Consistent marginals for a spin-(½, ½, 1, ½) Heisenberg strip with four sites, one triangle, one pentagon and one pendant spin per cell

Each cell n ∈ ℤ has spins aₙ, bₙ, cₙ and dₙ of lengths ½, ½, 1 and ½ (ħ = 1), and

H = Σₙ [aₙ·bₙ − aₙ·dₙ − dₙ·aₙ₊₁ + bₙ·cₙ + bₙ·bₙ₊₁ + dₙ·dₙ₊₁].

Bound the ground-state energy per cell, e, by requiring a cluster's density matrix to look translation invariant.

Gaps and percentages come from the printed, rounded numbers. A tiny safety margin can put a bound just below a level that is a round number.

On the consecutive sites a₁, b₁, c₁, d₁, a₂, b₂, c₂, d₂ (written a₁…d₂), sharing each term equally among its copies gives

K = (1/2) (a₁·b₁ + a₂·b₂ + b₁·c₁ + b₂·c₂) − (1/2) (a₁·d₁ + a₂·d₂) − d₁·a₂ + b₁·b₂ + d₁·d₂,

whose translates add up to H. The lowest sectors of K begin at −2.27742 for total spin 0 (19 multiplets), −2.248 for 1 (43) and −2.163 for 2 (40). So e ≥ −2.2775 (bounds are verified and rounded outwards). Averaged over translations, the true state has the same reduced density matrix (marginal) on a₁…d₁ and a₂…d₂, and minimizing ⟨K⟩ under that condition raises the bound to −2.25. To see what matters, each row below requires one more operator to have the same mean on all its copies in the cluster. Each was picked for its gain and simplicity, from up to 13 tried at that step.

operator | copies' means in the previous optimal density matrix | e ≥ | part of the full gain so far
aₙ·dₙ | 0.06, −0.05 | −2.25 | 100%

The multipliers of these conditions add terms that cancel between translates. Rounded, they give the certificate

K′ = 0.5 a₁·b₁ + 0.5 a₂·b₂ − a₂·d₂ − d₁·a₂ + 0.5 b₁·c₁ + 0.5 b₂·c₂ + b₁·b₂ + d₁·d₂.

The lowest sectors of K′ begin at −2.25000 for total spin 0, −2.206 for 1 and −2.100 for 2. So e ≥ −2.25001. The last row's −2.25 was confirmed in exact arithmetic, in a separate certificate.

Matrix-product states of bond dimension χ give e ≤ −1.688 (χ = 2), −1.848 (χ = 4), −1.870 (χ = 8), −1.884 (χ = 16) and −1.890 (χ = 32). The best product state found has −1.312, so the correlation energy is about 0.578. The table's three lower bounds impose no condition, equal means for the terms of H, and equal marginals. The gap from the third to −1.890 is given relative to the correlation energy.

best cluster tried of each length | states | no condition | terms of H | marginals | gap | time
d₁…b₃ | 192 | −2.394 | −2.25 | −2.25 | 62% | 0.2 s
a₁…d₂ | 576 | −2.2775 | −2.25 | −2.25 | 62% | 0.2 s
d₁…d₃ | 1152 | −2.060 | −2.048 | −2.035 | 25% | 0.3 s
c₁…d₃ | 3456 | −2.060 | −2.048 | −1.995 | 18% | 2 s
d₁…b₄ | 4608 | −2.107 | −1.992 | −1.970 | 14% | 5 s

Hence −1.970 ≤ e ≤ −1.890. The lower bound comes from the marginals on d₁…b₄, by a separate certificate that is not printed. On d₁…b₄, operators outside H close 22% of the gap left at −1.992.

uncertified mean | optimum on 8 spins | on 11 | trial state
aₙ·bₙ | −0.375 | −0.389 | −0.386
aₙ·dₙ | 0.000 | 0.033 | 0.071
dₙ·aₙ₊₁ | 0.000 | 0.029 | 0.012
bₙ·cₙ | −0.750 | −0.781 | −0.792
bₙ·bₙ₊₁ | −0.375 | −0.256 | −0.215
dₙ·dₙ₊₁ | −0.750 | −0.482 | −0.415

The optimum has entropy under 0.01 bits on a₁…d₂ but 2.97 on a₁…d₁, a drop that no translation-invariant state can have. On d₁…b₄ the drop is 1.5 bits.

With coefficient g on O = aₙ·bₙ + bₙ·cₙ + bₙ·bₙ₊₁ + dₙ·dₙ₊₁, equal marginals within d₁…b₄ and freshly optimized trial states with χ ≤ 16 give:

g | e ≥ | e ≤ | product state | gap | ⟨O⟩ at the optimum | in the trial state
0.25 | −0.7427 | −0.7355 | −0.6364 | 7.3% | −0.991 | −0.966
0.5 | −1.037 | −1.013 | −0.781 | 10% | −1.755 | −1.518
1 | −1.970 | −1.884 | −1.312 | 15% | −1.907 | −1.802
1.5 | −2.928 | −2.791 | −1.917 | 16% | −1.921 | −1.821
2 | −3.890 | −3.703 | −2.531 | 16% | −1.927 | −1.828